The S–H midpoint density in disulfane from energy bounds alone

Disulfane, HSSH, is a chain H–S–S–H with dihedral angle τ (0° is cis), with its middle bond along z. It has S–H = 1.36 Å, S–S = 2.10 Å, ∠HSS = 98° and τ = 90°. Ĥ is the Coulomb Hamiltonian of 12 electrons (22 more are frozen) in 9 orbitals: 6b² 7a² 7b² 8a² 8b² 9a² of Hartree–Fock (RHF) in cc-pVDZ, and the 3 virtual combinations closest to the STO-3G space. Its rounded integrals define a finite-basis problem, not the continuum one. Energies are in mEh, with totals counted from E(RHF) = −796.223 Eh. The Fock levels are 6b −886 (79% on S), 7a −590 (65% on S), 7b −546 (76% on S), 8a −473 (100% on S), 8b −385 (95% on S), 9a −382 (96% on S), 9b 221 (100% on S), 10a 388 and 10b 391 (51% on H). Percentages are uncertified weights of orbitals on sets of like atoms and, below, of vectors in excitations i → a of the RHF determinant (only the largest are listed).

ψ is the lowest of 1280 ¹A states (in C₂), and A is the S–H midpoint density, the density of all electrons halfway between those nuclei, averaged over the 2 such bonds (in a₀⁻³). Operators are projected on these states. Enclose ⟨A⟩ in ψ from the concavity of the lowest energy of Ĥ + λA, using a sharp floor under the second level and these trial states, found anew at each λ in fixed orbitals: Ritz vectors in the Hartree–Fock determinant's Krylov spaces. Bounds are rounded outwards. Widths are taken from the printed bounds; other table entries, intermediate steps and diagnostics use unrounded values.

As exceptions, the worked example's bounds on ⟨A⟩, its δ, each λ* and ratios quoted in the text come from the printed numbers. The Ritz bound U is rounded up, and Temple's L down.

Shell by shell, RHF gives 0.04516 (frozen electrons) + 2×0.03338 (6b) + 2×0.02818 (7a) + 2×0.01496 (7b) + 2×0.00002 (8a) + 2×0.00254 (8b) + 2×0.00225 (9a) ≈ 0.2078. A's spectrum lies between A₋ = 0.045 and A₊ = 0.292. With ψ as a trial state, the lowest ¹A level of Ĥ + λ(A − 0.208) obeys E₀(λ) ≤ E₀(0) + λ(⟨A⟩ − 0.208). So ⟨A⟩ is enclosed by a Ritz bound U ≥ E₀(0) and Temple's L = E − σ²/(β − E) ≤ E₀(±λ), where E and σ are a trial state's mean energy and spread. β is the second level (at λ = 0, 92% 8b → 9b) rounded down, and is proved by an untimed Cholesky factorization after lifting the lowest state. λ is in mEh per a₀⁻³.

Krylov 4 (4 functions) has U = −47.30. At λ = 500, L = −48.777 − 19.311²/(222 + 48.777) ≈ −50.16, so ⟨A⟩ ≥ 0.208 + (−50.16 + 47.30)/500 ≈ 0.2022. At λ = −500, L = −47.537 − 17.780²/(229 + 47.537) ≈ −48.69, so ⟨A⟩ ≤ 0.208 + (−47.30 + 48.69)/500 ≈ 0.2108.
λ | E | σ | β | L | ⟨A⟩
−2000 | −58.02 | 20.2 | 225 | −59.46 | ≤ 0.2141
−1000 | −49.43 | 18.0 | 229 | −50.60 | ≤ 0.2113
−500 | −47.54 | 17.8 | 229 | −48.69 | ≤ 0.2108
−200 | −47.20 | 18.0 | 227 | −48.38 | ≤ 0.2134
−100 | −47.22 | 18.1 | 227 | −48.41 | ≤ 0.2191
0 | −47.30 | 18.2 | 226 | −48.53 | –
100 | −47.46 | 18.4 | 225 | −48.71 | ≥ 0.1939
200 | −47.69 | 18.6 | 225 | −48.96 | ≥ 0.1997
500 | −48.78 | 19.3 | 222 | −50.16 | ≥ 0.2022
1000 | −52.00 | 20.9 | 215 | −53.64 | ≥ 0.2016
2000 | −63.86 | 25.1 | 196 | −66.29 | ≥ 0.1985

Summed over excited states, the uncertified curvature −E₀″(0) is χ = 2×0.0125²/685 (45% 8b 9a → 9b 10a) + 2×0.0103²/712 (35% 8a 9a → 9b²) + 2×0.0296²/719 (52% 7a → 10a) + 2×0.0288²/911 (44% 6b → 10b) + … ≈ 6.87×10⁻⁶. If the uncertainty δ = U − L(0) = 1.23 and χ stayed constant, ±λ would give a width of 2δ/λ + χλ, which is least, 0.0082, at λ* = √(2.46/(6.87×10⁻⁶)) ≈ 600. Of the actual 0.0086, rounding aside, about 48% comes from the errors of L, 41% from curvature and the rest from the error of U. Upper bounds E cannot replace L: doing so at λ = ±5 would claim [0.206758, 0.206792], and miss the true 0.206736.

For each trial space, trying round λ in a range set by λ*, the excitation gap and A's spread, and with the width in units of 0.00108, the distance from RHF's 0.20782 to the uncertified true 0.20674:
trial | dimension | ms each | δ | λ* | best λ tried | lower | upper | width
RHF | 1 | <0.1 | 250 | 8500 | ±2000 | A₋ | A₊ | 230
Krylov 2 | 2 | 1 | 22 | 2500 | ±2000 | 0.183 | 0.228 | 42
Krylov 4 | 4 | 3 | 1.2 | 600 | ±500 | 0.2022 | 0.2108 | 8.0
Krylov 6 | 6 | 4 | 0.12 | 190 | ±200 | 0.2054 | 0.2080 | 2.4
Krylov 8 | 8 | 5 | 0.017 | 70 | ±50 | 0.2062 | 0.2073 | 1.0
Krylov 12 | 12 | 7 | 0.00012 | 5.9 | ±5 | 0.206694 | 0.206779 | 0.079

From Krylov 4 to Krylov 12, δ shrinks 10000-fold and the width 100-fold. The RHF value, 0.2078212, is first excluded by Krylov 8, and Krylov 12 proves that correlation in this space lowers ⟨A⟩ by 0.001042 to 0.001128 a₀⁻³. Of the uncertified shift, −0.00108, changes of occupation (chiefly 7a −0.024, 8a −0.023, 9b +0.034, 10a +0.025 and 10b +0.024) supply −0.00017. The other −0.00091 is off-diagonal, A_pq times the density matrix, with its largest terms from 6b–10b (2×0.0265×0.0113 ≈ 0.00060), 7b–10b (2×0.0177×(−0.0124) ≈ −0.00044) and 6b–7b (2×0.0223×(−0.00659) ≈ −0.00029).

Varying S–S, with new orbitals but λ kept near its best value above, Krylov 12 gives:
S–S | RHF value | β − U | δ | λ | lower | upper
1.80 Å | 0.2072 | 398 | 3.2×10⁻⁵ | ±2 | 0.206309 | 0.206357
2.10 Å | 0.2078 | 274 | 0.00012 | ±5 | 0.206694 | 0.206779
2.50 Å | 0.2083 | 150 | 0.0017 | ±20 | 0.20686 | 0.20718
2.80 Å | 0.2086 | 97 | 0.0099 | ±20 | 0.2065 | 0.2077
3.40 Å | 0.2087 | 48 | 0.070 | ±20 | 0.2031 | 0.2104

So ⟨A⟩ rises at each step up to 2.50 Å.